Bottom of the lowest band, from local energies, in a square lattice with plane group p4mm

A particle in the infinite continuum has H = −∇² + V, where

V = −0.4 C₁ − 0.8 C₂ − 0.3 C₃
C₁ = cos x + cos y
C₂ = cos x cos y
C₃ = cos 2x + cos 2y

Lengths are in units of a/2π and energies of (2πħ/a)²/2m, for a square of side a. Reciprocal vectors G = (h, j) have integer entries, and |G|² = h² + j². Bound the least energy E₀, which is measured from V's mean.

Bounds are rounded outwards (lower ones down, upper ones up). Percentages come from the printed numbers.

Term by term, V ≥ v = −(0.4×2 + 0.8×1 + 0.3×2) = −2.2. To improve on E₀ ≥ −2.2, write H = (∇ + ∇S)†·(∇ + ∇S) + ε, with S real and periodic. Here ε = V + ∇²S − |∇S|² is the local energy of exp(−S). The first term is nonnegative and annihilates exp(−S), so min ε ≤ E₀ ≤ max ε (Barta).

Build S from C₁, C₂ and C₃. Each symmetrized wave C below has −∇²C = tC, so its coefficient in ∇Cᵢ·∇Cⱼ is that in CᵢCⱼ times (tᵢ + tⱼ − t)/2.

wave | t | size at most
C₁ | 1 | 2
C₂ | 2 | 1
C₃ | 4 | 2
C₄ = cos 2x cos y + cos x cos 2y | 5 | 2
C₅ = cos 2x cos 2y | 8 | 1
C₆ = cos 3x + cos 3y | 9 | 2
C₇ = cos 3x cos y + cos x cos 3y | 10 | 2
C₈ = cos 4x + cos 4y | 16 | 2

C₁² = 1 + 2 C₂ + (1/2) C₃, so |∇C₁|² = 1 − (1/2) C₃
C₁C₂ = (1/2) C₁ + (1/2) C₄, so ∇C₁·∇C₂ = (1/2) C₁ − (1/2) C₄
C₁C₃ = (1/2) C₁ + C₄ + (1/2) C₆, so ∇C₁·∇C₃ = C₁ − C₆
C₂² = 1/4 + (1/4) C₃ + (1/4) C₅, so |∇C₂|² = 1/2 − (1/2) C₅
C₂C₃ = C₂ + (1/2) C₇, so ∇C₂·∇C₃ = 2 C₂ − C₇
C₃² = 1 + 2 C₅ + (1/2) C₈, so |∇C₃|² = 4 − 2 C₈

For S = s₁C₁ + s₂C₂ + s₃C₃, ε has mean −s₁² − 0.5 s₂² − 4 s₃², and its terms include C₁ times −0.4 − s₁ − s₁s₂ − 2 s₁s₃, C₂ times −0.8 − 2 s₂ − 4 s₂s₃ and C₃ times −0.3 − 4 s₃ + 0.5 s₁².

The coefficients −0.4, −0.4 and −0.075 would make ∇²S cancel V. Tuned for a term-by-term estimate, S = −0.49 C₁ − 0.091 C₂ − 0.045 C₃ gives
ε = −0.2523405 + 0.00131 C₁ − 0.63438 C₂ + 0.00005 C₃ + 0.04459 C₄ + 0.0041405 C₅ + 0.0441 C₆ + 0.00819 C₇ + 0.00405 C₈.
The waves add up to at most 0.8432 in size, so E₀ ≥ −1.096.

Tuned for the true minimum, S = −0.44 C₁ − 0.3 C₂ − 0.035 C₃ gives
ε = −0.2435 − 0.1228 C₁ − 0.242 C₂ − 0.0632 C₃ + 0.132 C₄ + 0.045 C₅ + 0.0308 C₆ + 0.021 C₇ + 0.00245 C₈.
At (π, π), ε ≈ −0.600, and subdivision proves −0.613 ≤ ε ≤ 0.05 everywhere.

Since min ε is concave in S, it can be maximized numerically, and then proved by subdivision. The listed waves join S in order of their terms' sizes in the last ε above. The shortfall is measured from the upper end of −0.4563878 ≤ E₀ ≤ −0.4563877, which Ritz's method and a Schur complement give in 514 fully symmetric functions (the ground state is positive, so it has that symmetry).

waves in S | rounded coefficients of C₁, C₂, C₃ | E₀ ≥ | relative shortfall | time
C₁, C₂ and C₃ | −0.45, −0.30, −0.035 | −0.612 | 34% | 27 ms
+ C₄, C₆ | −0.57, −0.38, −0.021 | −0.479 | 5.0% | 48 ms
+ C₅, C₇, C₈ | −0.59, −0.37, −0.029 | −0.4644 | 1.8% | 80 ms
+ 8 more from the previous row's ε | −0.62, −0.36, −0.021 | −0.45673 | 0.075% | 0.3 s
+ 16 more from the previous row's ε | −0.62, −0.36, −0.020 | −0.456399 | 0.0025% | 1.3 s

Add one wave to C₁, C₂ and C₃ and optimize again. C₄ with a rounded coefficient of 0.034 gives E₀ ≥ −0.480 (removing 85% of the shortfall), C₅ with 0.013 gives −0.555 (37%), C₆ with 0.011 gives −0.578 (22%), C₇ with 0.010 gives −0.573 (25%) and C₈ with −0.0019 gives −0.594 (12%).

Second-order perturbation theory gives −0.4²×1/1 − 0.8²×(1/4)/2 − 0.3²×1/4 ≈ −0.2625, which is provably too high, by about 42% of |E₀|.